Ground-state bootstrap of an anharmonic well in a magnetic field

A spinless particle of unit mass and charge moves in ℝ², with ħ = 1, in a uniform field B = 2 across the plane. H = ½(p − A)² + V, with A = ½B(−y, x) and
  V = −0.5(x² + y²) + 0.1(x² + y²)².
Bound the ground energy E₀ on both sides.

Bounds, including those on V and trial energies, are rounded outwards (lower ones down, upper ones up). Widths, growth factors and percentages come from the printed numbers.

Expanded,
  H = 0.5p_x² + 0.5p_y² − xp_y + yp_x + 0.1x⁴ + 0.2x²y² + 0.1y⁴.
Means are averaged over the symmetries (x, y) → (−x, −y); y → −y with complex conjugation; (x, y) → (y, −x). H also conserves xp_y − yp_x. The equations of motion are
  i[H, x] = p_x + y
  i[H, y] = p_y − x
  i[H, p_x] = p_y − 0.4x³ − 0.4xy²
  i[H, p_y] = −p_x − 0.4x²y − 0.4y³
and stationarity gives
  O = xp_x: ⟨p_x²⟩ + ⟨xp_y⟩ + ⟨yp_x⟩ − 0.4⟨x⁴⟩ − 0.4⟨x²y²⟩ = 0
  O = yp_y: ⟨p_y²⟩ − ⟨xp_y⟩ − ⟨yp_x⟩ − 0.4⟨x²y²⟩ − 0.4⟨y⁴⟩ = 0
No operator lowers the ground energy, so ⟨O†[H, O]⟩ ≥ 0:
  O = x − iy: −⟨xp_y⟩ + ⟨yp_x⟩ + ⟨x²⟩ + ⟨y²⟩ + 1 ≥ 0
  O = p_x + ip_y: −⟨p_x²⟩ − ⟨p_y²⟩ + 0.4⟨x³p_y⟩ − 0.4⟨x²yp_x⟩ + 0.4⟨xy²p_y⟩ − 0.4⟨y³p_x⟩ + 0.8⟨x²⟩ + 0.8⟨y²⟩ ≥ 0
  O = p_x − ip_y: ⟨p_x²⟩ + ⟨p_y²⟩ − 0.4⟨x³p_y⟩ + 0.4⟨x²yp_x⟩ − 0.4⟨xy²p_y⟩ + 0.4⟨y³p_x⟩ + 0.8⟨x²⟩ + 0.8⟨y²⟩ ≥ 0
  O = p_x − ix: −⟨p_x²⟩ + ⟨xp_y⟩ − ⟨yp_x⟩ − 0.4⟨x⁴⟩ − 0.4⟨x²y²⟩ + 0.6⟨x²⟩ + 0.2⟨y²⟩ + 0.5 ≥ 0
  O = p_y − iy: −⟨p_y²⟩ + ⟨xp_y⟩ − ⟨yp_x⟩ − 0.4⟨x²y²⟩ − 0.4⟨y⁴⟩ + 0.2⟨x²⟩ + 0.6⟨y²⟩ + 0.5 ≥ 0
Products of x and p are Weyl-ordered.

The lowest Landau level and V ≥ −0.626, which a sum of squares proves, give E₀ ≥ 0.374. With mixed moments, H equals 0.36 + Σ v†Gv, where the positive pivots of G's Gaussian elimination show that it is a sum of squares:
  v = (x² + y², 1), G = [0.1, −0.251; −0.251, 0.64], pivots ≈ 0.10, 0.010
    v†Gv = 0.1x⁴ + 0.2x²y² + 0.1y⁴ − 0.502x² − 0.502y² + 0.64
  v = (p_y, ip_x, iy, x), G = [0.5, −0.499, −0.5, −0.5; −0.499, 0.5, 0.5, 0.5; −0.5, 0.5, 0.502, 0.5; −0.5, 0.5, 0.5, 0.502], pivots ≈ 0.50, 0.0020, 0.0015, 0.0013
    v†Gv = 0.5p_x² + 0.5p_y² − xp_y + yp_x + 0.502x² + 0.502y² − 1
So E₀ ≥ 0.36.

By themselves, squares O†O with O above weight 2 add nothing, since their leading terms can't cancel. They count in the rows that impose both ⟨O†O⟩ ≥ 0 and ⟨O†[H, O]⟩ ≥ 0. The weights are 1 for x and y and 2 for each momentum. The table has the least and greatest ⟨H⟩ that the constraints allow, for all O up to a weight, from exactly checked semidefinite duals. The width between them is relative to E₀ − min V ≈ 1.20.

constraints | free moments | lower | upper | width | seconds
squares only | 5 | 0.374 | none | — | 0.02
both, weight 2 | 5 | 0.374 | 0.69 | 0.26 | 0.04
both, weight 3 | 10 | 0.5680 | 0.69 | 0.10 | 0.07
both, weight 4 | 16 | 0.5737 | 0.659 | 0.071 | 0.2
both, weight 5 | 25 | 0.5737 | 0.591 | 0.014 | 0.5
both, weight 6 | 35 | 0.57728158 | 0.591 | 0.011 | 2
both, weight 7 | 49 | 0.57728159 | 0.57728160 | 8.3×10⁻⁹ | 7

A trial state with 46 oscillator states a mode gives E₀ ≤ 0.57728160. With constraints left out at weight 6, each bound's distance from the opposite end of the best interval, [0.57728159, 0.57728160], grows by the factor in brackets:

restriction | lower | upper
momenta appear in no product | 0.46 (×5.9×10⁶) | 0.69 (×8.2)
no product of two momenta | 0.5737 (×1.8×10⁵) | 0.640 (×4.6)
no O above weight 2 mixes variables | 0.5698 (×3.7×10⁵) | 0.666 (×6.5)
⟨O†[H, O]⟩ ≥ 0 only to weight 5, stationarity kept | 0.5737 (×1.8×10⁵) | 0.591 (×1.0)
⟨O†O⟩ only to weight 5 | 0.57728141 (×9.5) | 0.591 (×1.0)

With ⟨H⟩ at most the trial state's energy, the constraints bound other means, beside uncertified values.

mean of | certified at weight 6 | an optimum with squares only
L = xp_y − yp_x | [0.99999, 1.00001] | 1.50
x² + y² | [1.92622, 1.92624] | 2.50
(x² + y²)² | [5.25760, 5.25761] | 6.25

The trial states (x + iy)ᵐ exp(−(x² + y²)/4v) have energies
  m = 0: 0.25/v + 0.8v² ≤ 0.697 at v = 0.54
  m = 1: 0.5/v − 1 + 2.4v² ≤ 0.594 at v = 0.47
  m = 2: 0.75/v − 2 + 4.8v² ≤ 0.632 at v = 0.43
At B = 0, weight 6 and a trial state put the ground energy in [−0.056461, −0.056460], so the diamagnetic shift is in [0.63374159, 0.63374260]. Keeping the zero-field state adds B²⟨x² + y²⟩/8 ≈ 1.014, which is 60% above the shift's upper bound. In other fields, at weight 6:

B | E₀ | ⟨xp_y − yp_x⟩
1 | [0.174962, 0.174963] | [−0.0001, 0.0001]
3 | [1.0213, 1.0303] | [1.95, 2.89]
4 | [1.4896, 1.4952] | [3.0, 4.1]